Order of two Bloch levels at Γ in a face-centred cubic lattice with space group Fd3̄c

A particle in the infinite continuum has H = −∇² + V, with

V = 8 C₁ + 1.5 C₂
C₁ = cos 4x + cos 4y + cos 4z
C₂ = cos(5x + 3y + z) + cos(5x + 3y − z) − cos(5x − 3y + z) + cos(5x − 3y − z) − cos(5x + y + 3z) + cos(5x + y − 3z) − cos(5x − y + 3z) − cos(5x − y − 3z) + cyclic

Lengths are in units of a/2π and energies of (2πħ/a)²/2m, for a cube of side a. Reciprocal vectors G = (h, j, l) have integer entries that are all even or all odd, and |G|² = h² + j² + l².

At Bloch vector k = (0, 0, 0), sector A is odd under (x, y, z) → (−y + 3π/2, −x + π/2, z), (−z + π/2, y, −x + 3π/2) and (x + π/2, −y, z + π/2). Sector B is even under (−x, y + π/2, z + π/2), and odd under (z, y + π, x) and (y + π, x, z). Bound their lowest levels, E_A and E_B, and Δ = E_B − E_A. “+ cyclic” adds the two images, under x → y → z → x, of all the terms before it in its sum.

Bounds and percentage ranges are rounded outwards (lower limits down, upper ones up). Percentages and bounds on Δ come from the printed numbers.

Term by term V ≥ −(8×3 + 1.5×24) = −60, and subdividing the cell proves V ≥ v = −24.1.

Sector A has symmetrized waves of kinetic energy 3, 11, 19, …, of which eleven are needed.

function | kinetic energy t | mean square
f₁ = sin(x + y) cos z + cos(x − y) sin z | 3 | 1/2
f₂ = sin(3x + y + z) − sin(3x + y − z) − sin(3x − y + z) − sin(3x − y − z) + cyclic | 11 | 6
f₃ = sin(3x + 3y + z) + sin(3x + 3y − z) − sin(3x − 3y + z) + sin(3x − 3y − z) + cyclic | 19 | 6
f₄ = cos 4x sin 2y − cos 4x sin 2z + cyclic | 20 | 3/2
f₅ = sin(5x + y + z) + sin(5x + y − z) + sin(5x − y + z) − sin(5x − y − z) + cyclic | 27 | 6
f₆ = sin(5x + 3y + z) − sin(5x + 3y − z) + sin(5x − 3y + z) + sin(5x − 3y − z) + sin(5x + y + 3z) + sin(5x + y − 3z) − sin(5x − y + 3z) + sin(5x − y − 3z) + cyclic | 35 | 12
f₇ = sin(7x + y + z) − sin(7x + y − z) − sin(7x − y + z) − sin(7x − y − z) + cyclic | 51 | 6
f₈ = sin 6x cos 4y − sin 6x cos 4z + cyclic | 52 | 3/2
f₉ = cos 6x sin 4y cos 2z − cos 6x cos 2y sin 4z + cyclic | 56 | 3/4
f₁₀ = cos 8x sin 2y − cos 8x sin 2z + cyclic | 68 | 3/2
f₁₁ = cos 8x cos 4y sin 2z − cos 8x sin 2y cos 4z + cyclic | 84 | 3/4

C₁f₁ = (1/4) f₂ + (1/4) f₅
C₂f₁ = −f₄ + f₈ + f₉
Vf₁ = 2 f₂ − 1.5 f₄ + 2 f₅ + 1.5 f₈ + 1.5 f₉
C₁f₂ = 3 f₁ − f₃ + (1/2) f₆ + (1/2) f₇
C₂f₂ = −4 f₄ + 2 f₈ + 6 f₉ − 2 f₁₀ + 2 f₁₁
Vf₂ = 24 f₁ − 8 f₃ − 6 f₄ + 4 f₆ + 4 f₇ + 3 f₈ + 9 f₉ − 3 f₁₀ + 3 f₁₁

So f₁ has energy θ = 3, and squared couplings (after normalization) w₂ = 2²×12 = 48, w₄ = 1.5²×3 = 6.75, w₅ = 2²×12 = 48, w₈ = 1.5²×3 = 6.75 and w₉ = 1.5²×(3/2) = 3.375. Orthogonal to f₁ and f₂, H ≥ t + v ≥ 19 − 24.1 = −5.1. So E = −9.91 is a lower bound if the Schur complement of H − E on f₁ and f₂ is nonnegative. Each other function lowers that by at most the product of its couplings over t + v − E, which leaves 1/2 × [[a, b], [b, c]], with
a = 12.91 − 6.75/5.81 − 48/12.81 − 6.75/37.81 − 3.375/41.81 ≥ 7.741
c = 250.92 − 768/4.81 − 108/5.81 − 384/20.81 − 192/36.81 − 27/37.81 − 121.5/41.81 − 27/53.81 − 13.5/69.81 ≥ 44.68
|b| = |24 − 27/5.81 − 13.5/37.81 − 20.25/41.81| ≤ 18.512
As a > 0 and ac ≥ b², E_A ≥ −9.91. From above, f₁ + u f₂ has energy (3 + 48 u + 132 u²)/(1 + 12 u²), and u = −0.17 gives E_A ≤ −0.99.

Sector B starts at t = 3, 11, 19, …, of which ten are needed.

function | t | mean square
g₁ = sin(x + y) sin z + cos(x − y) cos z | 3 | 1/2
g₂ = cos(3x + y + z) + cos(3x + y − z) + cos(3x − y + z) − cos(3x − y − z) + cyclic | 11 | 6
g₃ = cos(3x + 3y + z) − cos(3x + 3y − z) + cos(3x − 3y + z) + cos(3x − 3y − z) + cyclic | 19 | 6
g₄ = cos(5x + y + z) − cos(5x + y − z) − cos(5x − y + z) − cos(5x − y − z) + cyclic | 27 | 6
g₅ = cos(5x + 3y + z) + cos(5x + 3y − z) − cos(5x − 3y + z) + cos(5x − 3y − z) + cos(5x + y + 3z) − cos(5x + y − 3z) + cos(5x − y + 3z) + cos(5x − y − 3z) + cyclic | 35 | 12
g₆ = sin 6x sin 2y − sin 6x sin 2z + cyclic | 40 | 3/2
g₇ = cos(7x + y + z) + cos(7x + y − z) + cos(7x − y + z) − cos(7x − y − z) + cyclic | 51 | 6
g₈ = sin 6x cos 4y sin 2z − sin 6x sin 2y cos 4z + cyclic | 56 | 3/4
g₉ = cos 8x cos 4y − cos 8x cos 4z + cyclic | 80 | 3/2
g₁₀ = sin 8x sin 4y cos 2z − sin 8x cos 2y sin 4z + cyclic | 84 | 3/4

C₁g₁ = (1/4) g₂ − (1/4) g₄
C₂g₁ = −g₆ + g₈
Vg₁ = 2 g₂ − 2 g₄ − 1.5 g₆ + 1.5 g₈
C₁g₂ = 3 g₁ + g₃ + (1/2) g₅ + (1/2) g₇
C₂g₂ = −2 g₆ + 2 g₈ + 2 g₉ − 2 g₁₀
Vg₂ = 24 g₁ + 8 g₃ + 4 g₅ − 3 g₆ + 4 g₇ + 3 g₈ + 3 g₉ − 3 g₁₀

Here θ = 3, and w₂ = 2²×12 = 48, w₄ = 2²×12 = 48, w₆ = 1.5²×3 = 6.75 and w₈ = 1.5²×(3/2) = 3.375. Keeping g₁ and g₂, with E = −9.84 below 19 − 24.1:
a = 12.84 − 48/12.74 − 6.75/25.74 − 3.375/41.74 ≥ 8.729
c = 250.08 − 768/4.74 − 384/20.74 − 27/25.74 − 192/36.74 − 13.5/41.74 − 27/65.74 − 13.5/69.74 ≥ 62.337
|b| = |24 − 13.5/25.74 − 6.75/41.74| ≤ 23.314
As a > 0 and ac ≥ b², E_B ≥ −9.84. From above, g₁ + u g₂ has energy (3 + 48 u + 132 u²)/(1 + 12 u²), and u = −0.17 gives E_B ≤ −0.99.

So far −8.85 ≤ Δ ≤ 8.92, which leaves the order open. Now let P project on a sector's n functions of least kinetic energy, listed above or not. Ritz's upper bound ignores the rest. Schur's lower bound keeps the couplings to them, but lowers V to −24.1 among them. Aronszajn's lowers W = V + 24.1 ≥ 0 to WP(PWP)⁻¹PW, and also bounds the second level, which Temple's inequality needs.

sector | n | Ritz (upper) | Schur | Aronszajn | Temple | (upper − best lower)/splitting | time
A | 1 | 3.00 | −16.14 | −14.00 | no bound | 9.8×10⁴% | 4 ms
A | 3 | −1.88 | −6.48 | −5.68 | no bound | 2.2×10⁴% | 4 ms
A | 7 | −3.48 | −3.92 | −3.86 | −4.95 | 2185% | 5 ms
A | 16 | −3.716 | −3.746 | −3.745 | −3.907 | 167% | 6 ms
A | 38 | −3.73886 | −3.73901 | −3.73901 | −3.74086 | 0.86% | 10 ms
A | 87 | −3.73898769 | −3.73898802 | −3.73898803 | −3.73899572 | 0.0019% | 20 ms
B | 1 | 3.00 | −16.06 | −13.99 | no bound | 9.8×10⁴% | 4 ms
B | 3 | −1.88 | −6.38 | −5.61 | −19.93 | 2.1×10⁴% | 4 ms
B | 7 | −3.47 | −3.89 | −3.84 | −4.69 | 2128% | 5 ms
B | 16 | −3.705 | −3.727 | −3.726 | −3.834 | 121% | 4 ms
B | 36 | −3.72148 | −3.72162 | −3.72162 | −3.72311 | 0.81% | 8 ms
B | 80 | −3.72159946 | −3.72159980 | −3.72159981 | −3.72160677 | 0.0020% | 17 ms

Hence 0.01738789 ≤ Δ ≤ 0.01738856, and A is lower.

First-order perturbation theory gives Δ = 0, missing the splitting. Second order gives 3 − 48/8 − 6.75/17 − 48/24 − 6.75/49 − 3.375/53 ≈ −5.5985 for A, which is provably too low, by about 1.1×10⁴% of |Δ|. For B it gives 3 − 48/8 − 48/24 − 6.75/37 − 3.375/53 ≈ −5.2461, which is provably too low, by 8767% to 8768% of |Δ|.

Against E_B ≈ −3.722, at n = 7 the Ritz value, −3.472, is 0.250 too high and the Schur bound, −3.890, is 0.168 too low. The omitted part of the state has mean kinetic energy 52 and mean potential −6 (uncertified), where the bound assumes −24.1. Giving every omitted function the least of their kinetic energies, 43, makes the Schur bound −4.059, which multiplies its error by 2.0. Using the floor −60 instead makes the Schur bound −18.379, which multiplies its error by 87.